Random pinning in a harmonic simple cubic lattice: the zero-point energy

Atoms of mass 1 on the infinite simple cubic lattice have one displacement x each. A site has 6 neighbours. A bond costs ½K(x_i − x_j)², with K = 1, and each site has a tether x². Independently, with probability 1/4, each tether has its stiffness multiplied by 16.
Bound the quantum ground-state energy per atom, e, with ħ = 1.

Bounds and ranges, including those in percent, are rounded outwards (lower ends down, upper ends up). Gaps and other percentages come from the printed bounds.

Let ξ = 1 or 16 be the factor on a tether's stiffness, so that ξ_k = ⟨ξᵏ⟩ = 19/4, 259/4, 4099/4, 65539/4. With D the force-constant matrix in mass-weighted coordinates, e = ½ tr √D per atom. This is 1.396150 to 1.396151 if every ξ = 1, and 3.080600 to 3.080601 if every ξ = 16. It is jointly concave in the ξ's and, as a trace norm, jointly convex in their square roots. By Jensen's inequality, the uniform crystal with ξ = 19/4 gives e ≤ 1.963, and that with ξ = 49/16 = ⟨√ξ⟩² gives e ≥ 1.731. Raising one ξ lowers D^(−1/2), and with it the slope of e in any other, so e is also concave in the probability. Two pure domains thus give e ≥ 3/4 × 1.396150 + 1/4 × 3.080600 ≥ 1.817.

At most μ₀ = 1 mode per atom can have ω > 0. The moments μ_k = tr Dᵏ per atom are sums over closed walks on the atoms. Staying has the weight (6 + 2ξ)/m, and stepping along a bond −K/m. Using one tether j times brings a factor ξ_j:
μ₁ = 6 + 2ξ₁ = 31/2
μ₂ = 42 + 24ξ₁ + 4ξ₂ = 415
μ₃ = 324 + 252ξ₁ + 72ξ₂ + 8ξ₃ = 14381
μ₄ = 2682 + 2592ξ₁ + 960ξ₂ + 48ξ₁² + 192ξ₃ + 16ξ₄ = 537145

Now 2e sums ω over the modes, and μ_k sums ω²ᵏ. By Hölder's inequality, e ≤ ½√(μ₀μ₁) ≤ 1.9686 and e ≥ ½√(μ₁³/μ₂) ≥ 1.4977. Polynomials that are nonnegative for ω ≥ 0 and have no odd power beyond ω, summed over the modes, do better:
(ω − 3)²(ω − 6)²(ω² + 18ω + 99) = ω⁶ − 108ω⁴ + 6075ω² − 26244ω + 32076 ≥ 0, so 52488e ≤ 32076μ₀ + 6075μ₁ − 108μ₂ + μ₃, or e ≤ 1.8252.
ω(ω − 3)²(ω − 6)²(11ω³ + 198ω² + 1251ω + 2916) = 11ω⁸ − 1026ω⁶ + 33291ω⁴ − 539460ω² + 944784ω ≥ 0, so 1889568e ≥ 539460μ₁ − 33291μ₂ + 1026μ₃ − 11μ₄, or e ≥ 1.7952.

Such polynomials with n double roots need the moments up to μ_2n, and the best roots are Gauss nodes. The moments are exact, from an expansion in the fluctuations of ξ with the listed number of terms.
n | μ_2n/μ_(2n−1) | terms | e ≥ | e ≤ | gap/upper bound | seconds from n − 1 to n
2 | 37.4 | 38 | 1.8020 | 1.8237 | 1.2% | 0.004
3 | 38.3 | 154 | 1.8121 | 1.8201 | 0.44% | 0.005
4 | 38.4 | 596 | 1.81841 | 1.81944 | 0.057% | 0.008
5 | 38.5 | 2260 | 1.81897 | 1.81934 | 0.020% | 0.02
6 | 38.6 | 8445 | 1.819248 | 1.819319 | 0.0039% | 0.07
8 | 38.7 | 114658 | 1.819308 | 1.819314 | 0.00033% | 2
In all, 1.819308 ≤ e ≤ 1.819314.

The random mixture lies 0.112% to 0.113% above two pure domains. At other probabilities, with n = 9:
probability | μ₁ | μ₂ | e ≥ | e ≤ | excess over domains
0.1 | 11 | 208 | 1.565600 | 1.565603 | 0.064% to 0.065%
0.5 | 23 | 760 | 2.241016 | 2.241017 | 0.117% to 0.119%
0.75 | 30.5 | 1105 | 2.661412 | 2.661413 | 0.072% to 0.073%
0.9 | 35 | 1312 | 2.913065 | 2.913066 | 0.031% to 0.032%